Quantum free energy of a cubic–quartic well at T = 1

With ħ and Boltzmann's constant 1, H = p²/2 + V on the whole line, and V = (1/4)x⁴ + (1/4)x³ + (5/16)x². Bound F = −T ln Z, where Z = tr e^(−H/T).

Bounds are rounded outwards (lower ones down, upper ones up), and the gaps between them come from the printed numbers, unless stated otherwise.

Take a Gaussian state centred at −2/9 with variances 5/9 in x and 5/4 in p. By Wick, ⟨x⁴⟩ ≈ 1.09297, ⟨x³⟩ ≈ −0.381344 and ⟨x²⟩ ≈ 0.604938, so ⟨H⟩ ≈ 0.625000 + 0.273243 − 0.095336 + 0.189043 ≈ 0.9920. The variances' product is (n + ½)² = 25/36, and that Bose occupation n gives the entropy S = (n + 1)ln(n + 1) − n ln n ≈ 0.7498. Any state has ⟨H⟩ − TS ≥ F (Gibbs–Bogoliubov), so F ≤ 0.2422.

Oscillator states |n⟩ of frequency 7/5 about −1/5 have ⟨H⟩ ≈ 0.191327n² + 1.05026n + 0.536028, whose lowest values are 0.536, 1.778, 3.402, 5.409, 7.798. By Peierls's inequality their Boltzmann factors sum to at most Z, so all those with n ≤ 39 together give F ≤ 0.2328.

From below, V = (7/12)x² + (1/6)x − 1/9 + P with P = (1/4)(x² + (1/2)x − 2/3)² ≥ 0. Dropping P lowers every level, and leaves a harmonic well with floor −31/252 at −1/7 and ω² = 7/6. The floor plus T ln(2 sinh(ω/2T)), about −0.1230 + 0.1252, gives F ≥ 0.0022.

Golden–Thompson, tr e^(A+B) ≤ tr e^A e^B, puts F above its classical value: Z ≤ √(T/2π) ∫e^(−V/T). The first factor is 0.39894, and interval arithmetic puts the integral at most 2.21094, so F ≥ 0.1255. Keeping ω²(x + 1/3)²/2 with the kinetic energy, for ω = 4/3, Mehler's kernel gives Z ≤ √(ω/(2π sinh(ω/T))) ∫exp((κ(x + 1/3)² − V)/T) with κ = ω²/2 − Tω tanh(ω/2T) ≈ 0.1118. The first factor is 0.34674, and with κ unrounded the integral is at most 2.3697, so F ≥ 0.1964.

Jensen's inequality for paths about their centroid (Feynman–Hibbs) smears V with variance 1/(12T) = 1/12 into (1/4)x⁴ + (1/4)x³ + (7/16)x² + (1/16)x + 1/32. The same formula then bounds Z from below, with an integral of at least 2.0166, so F ≤ 0.2176. Binding paths to their centroid with frequency ω = 3/2 (Feynman–Kleinert) cuts the variance to v = (T/ω²)(u coth u − 1) ≈ 0.08037, where u = ω/2T, and adds T ln(sinh u/u) − ω²v/2 ≈ 0.00164. The potential is then about 0.25x⁴ + 0.25x³ + 0.4331x² + 0.06028x + 0.03160. Unrounded, it gives an integral of at least 2.020, so F ≤ 0.2159.

Another split, picked for its gap in a larger basis, is V = (11/4)x² + (5/4)x − 25/4 + P with P = (1/4)(x² + (1/2)x − 5)². Now keep P, and let Π project on the harmonic well's lowest states. The levels of ΠHΠ bound F from above. Replacing P by the smaller PΠ(ΠPΠ)⁻¹ΠP (Bazley–Fox) bounds it from below, and changes only finitely many harmonic levels, so the rest sum exactly. Gaps are relative to the estimated mean energy above V's minimum, Δ ≈ 0.960.
states | F ≥ | F ≤ | gap/Δ | time
2 | −1.079 | 0.461 | 160% | <0.01 s
4 | 0.173 | 0.246 | 7.6% | <0.01 s
6 | 0.2141 | 0.2162 | 0.22% | <0.01 s
8 | 0.21474 | 0.21486 | 0.013% | <0.01 s
12 | 0.2147537 | 0.2147547 | 0.00010% | <0.01 s
With 8 states the first levels lie in [0.5260, 0.5262], [1.7613, 1.7614], [3.3085, 3.3095], [5.057, 5.061], [6.966, 6.976]. With the first split, 12 states would leave an unrounded gap of 0.019% of Δ. That split's harmonic bound beats the first row's lower bound.

These are the bounds on F over a range of temperatures, with each simple method's parameters chosen anew.
T | harmonic: F ≥ | classical: F ≥ | Mehler: F ≥ | 12 states | Gaussian: F ≤ | Peierls: F ≤ | Hibbs: F ≤ | Kleinert: F ≤
4 | −4.737 | −3.952 | −3.922 | [−3.913, −3.900] | −3.758 | −3.813 | −3.908 | −3.908
2 | −1.221 | −0.875 | −0.828 | [−0.813, −0.812] | −0.744 | −0.774 | −0.812 | −0.812
1 | 0.002 | 0.125 | 0.196 | [0.214, 0.215] | 0.243 | 0.233 | 0.218 | 0.216
1/2 | 0.356 | 0.352 | 0.462 | [0.483, 0.484] | 0.495 | 0.493 | 0.495 | 0.487
1/4 | 0.425 | 0.326 | 0.497 | [0.524, 0.525] | 0.531 | 0.531 | 0.578 | 0.529